Weighted clusters for the transverse-field Ising ferromagnet on the sodalite net, h = 3

Spins 1/2 with Pauli matrices X, Y, Z sit on the infinite sodalite net (the edges of packed truncated octahedra). Its 3D cell has six sites (A1 to A6), and A5(0,0,−1) is A5 shifted by (0,0,−1) cells. Each cell's twelve bonds are equivalent, with J = −1: A1–A2, A1–A3, A1–A4, A1–A5(0,0,−1), A2–A3(−1,0,0), A2–A5, A2–A6, A3–A4(0,−1,0), A3–A6(0,−1,−1), A4–A5(1,1,0), A4–A6, A5–A6(0,−1,0).
H = Σ J ZᵢZⱼ − h Σ Xᵢ counts each bond once, with h = 3. Bound the ground-state energy per site, e.

Bounds are rounded outwards (lower ones down, upper ones up), and a tiny safety margin can shift even round values. Unless stated otherwise, gaps and percentages come from the printed numbers.

Let z be the mean of ⟨ZZ⟩ over the bonds and x that of ⟨X⟩ over the sites. Then e = −2z − 3x. A site's X term anticommutes with its half of its bonds, of norm 2. Their squares add, so e ≥ −√(3² + 2²) ≥ −3.6056.

Any state bounds e from above. These repeat a unit along the given cell vectors, perhaps with commuting or disjoint gates on top, so that interval arithmetic can evaluate them on the infinite lattice.
optimized unit | repeated by | e ≤
six unentangled spins | (1,0,0) (0,1,0) (0,0,1) | −3.125 + 10⁻⁶
six spins with 12 commuting gates exp(−iθSᶻSᶻ), one a bond, in local axes | (1,0,0) (0,1,0) (0,0,1) | −3.1802
two 12-site clusters | (1,2,1) (1,0,1) (1,0,−1) | −3.1586
one 12-site cluster joined by three 4-site gates | (1,1,0) (1,0,1) (0,1,1) | −3.1866

For Anderson's cluster bound, spread one cell's total couplings, −12 for z and −18 for x, over the matching terms in a cluster, to make an operator W. Averaged over its symmetry copies, ⟨W⟩ = 6e in the ground state, so e ≥ λ/6 for its lowest eigenvalue λ. The weights can be tuned, and other terms added with weights that cancel over equivalent places, since neither changes that average. These are six of 37 clusters tried with tuned weights, each the best trade-off of bound and simplicity in its size range, except II, picked as a weaker contrast:
I, A1 with its four neighbours: A1, A2, A3, A4, A5(0,0,−1)
II, a hexagon: A1, A2, A5, A6(0,−1,0), A4(0,−1,0), A3
III, A1 with its four neighbours and two further sites: A1, A2, A3, A4, A5(0,0,−1), A6, A6(0,−1,−1)
IV, a bond with its six neighbours: A1, A2, A4, A6, A3, A5, A3(−1,0,0), A5(0,0,−1)
V, a square with six of its eight neighbours and one further site: A1, A2, A6, A4, A3(0,1,0), A5(1,1,0), A2(1,1,0), A3, A5(0,1,0), A5(0,0,−1), A3(0,1,1)
VI, a square with its eight neighbours and two further sites: A1, A2, A6, A4, A3(0,1,0), A5(1,1,0), A5, A3(−1,0,0), A3, A5(0,1,0), A5(0,0,−1), A3(0,1,1), A1(0,1,1), A6(0,−1,−1)

The table has certified lower bounds on e, with the number of free weights in brackets. The gap is from a row's best bound to the best trial state's energy, relative to that energy's magnitude, 3.1866.
cluster | sites | bonds | equal weights | tuned weights | added pair terms | added three-site terms | gap | seconds
I | 5 | 4 | −3.4436 | −3.3002 (1) | none free | none free | 3.6% | 0.1
II | 6 | 6 | −3.3524 | none free | none free | none free | 5.2% | 0.1
III | 7 | 8 | −3.3373 | −3.2750 (3) | −3.2659 (8) | −3.2658 (20) | 2.5% | 0.5
IV | 8 | 8 | −3.3847 | −3.2587 (5) | −3.2473 (17) | −3.2473 (59) | 1.9% | 0.8
V | 11 | 12 | −3.3579 | −3.2412 (9) | −3.2266 (41) | −3.2255 (212)* | 1.2% | 60
VI | 14 | 16 | −3.3435 | −3.2297 (7) | −3.2195 (40) | not run | 1.0% | 68
A * marks a search that stopped early. On VI, tuned weights close 73% of the gap from −3.3435 and added pair terms 6.5%. The 5 sites of I beat the 6 of II by 0.0522.

Number the sites of V from 1 to 11. Each row's terms share its weight evenly.
for | terms | equal weight | mean in a ground state of that W | tuned weight
z | 1–2, 2–3 | −2 | 0.449 | −1.8
z | 1–4, 3–4 | −2 | 0.493 | −4.5
z | 1–8, 1–10, 3–9, 3–11 | −4 | 0.356 | −2.9
z | 4–5, 4–6 | −2 | 0.446 | −2.6
z | 5–7, 6–7 | −2 | 0.402 | −0.2
x | 1, 3 | −36/11 | 0.738 | −7.7
x | 2 | −18/11 | 0.827 | −1.1
x | 4 | −18/11 | 0.698 | −6.3
x | 5, 6 | −36/11 | 0.841 | −1.5
x | 7 | −18/11 | 0.856 | 0
x | 8, 9, 10, 11 | −72/11 | 0.929 | −1.4
Equal weights let x be 0.698 on site 4 but 0.929 on the equivalent site 8. Tuning gives these two terms the weights −6.3 and −0.35, and both means become 0.860 in a mixture of the tuned W's lowest states. With these rounded weights, interval Cholesky factorization proves W ≥ −19.4473, so e ≥ −3.2413. The table's −3.2412 comes from a separate certificate, with the weights tuned to seven decimals.

That optimum still tells apart operators that the lattice makes equivalent. Added terms equalize the sets (a), (b) and (c) in turn, each the best of up to four tried, using ten of the 32 further free weights.
set | added terms | mean just before its turn | weight
(a) | Z₁Z₃ | 0.243 | −0.81
(a) | Z₂Z₄ | 0.256 | 0.29
(a) | Z₄Z₇ | 0.226 | −0.79
(a) | Z₅Z₆ | 0.329 | 0.65
(a) | Z₈Z₁₀, Z₉Z₁₁ | 0.353 | 0.66
(b) | Z₁Z₅, Z₁Z₆, Z₃Z₅, Z₃Z₆ | 0.269 | 0.34
(b) | Z₂Z₈, Z₂Z₉, Z₂Z₁₀, Z₂Z₁₁ | 0.302 | 0.57
(b) | Z₄Z₉, Z₄Z₁₀, Z₄Z₈, Z₄Z₁₁ | 0.252 | −0.91
(c) | Y₁Y₃ | −0.033 | −0.53
(c) | Y₂Y₄ | −0.021 | 0.28
(c) | Y₄Y₇ | −0.033 | −0.34
(c) | Y₅Y₆ | −0.011 | 0.32
(c) | Y₈Y₁₀, Y₉Y₁₁ | −0.010 | 0.27
The eleven earlier weights are now −1.32, −4.48, −2.93, −3.18, −0.09, −8.18, 0, −8.15, −0.64, −0.53, −0.5. With this rounding, W ≥ −19.3764, so e ≥ −3.2294, a gain of 0.0119. With unrounded weights, the three steps bring 46%, 37% and 17% of the gain. The table's −3.2266 comes from a separate certificate, with all 41 free weights tuned to seven decimals.

The best lower bound is the table's entry for VI with added pair terms, whose certificate isn't printed. So −3.2195 ≤ e ≤ −3.1866, which is 0.0616 to 0.0945 below the unentangled state's −3.125. Quantum Monte Carlo on 1296 sites at temperature 1/10 gives an uncertified −3.1900 ± 0.0009, 90% of the way from the lower bound to the upper.
uncertified mean | optimum of cluster VI | best trial state | difference × coefficient in e
z | 0.3166 | 0.3354 | −0.0376
x | 0.8621 | 0.8386 | 0.0705
The last column adds up to 0.0329, which is cluster VI's gap.

Retuning cluster V, without added terms, at other values of h gives these bounds, beside its uncertified means:
h | e ≥ | z | x
0 | −2.0001 | 1.00 | 0.00
1 | −2.1260 | 0.94 | 0.25
2 | −2.5194 | 0.71 | 0.55
4 | −4.1551 | 0.18 | 0.95
5 | −5.1164 | 0.13 | 0.97
7 | −7.0786 | 0.08 | 0.99
Used as a trial state at another h, the original ground state has energy e + (−x)(h − 3), which can't be below that row's bound. Since e ≤ −3.1866, h = 5 gives x ≤ (−5.1164 + 3.1866)/(−2) ≤ 0.965 and h = 2 gives x ≥ (−2.5194 + 3.1866)/1 ≥ 0.667.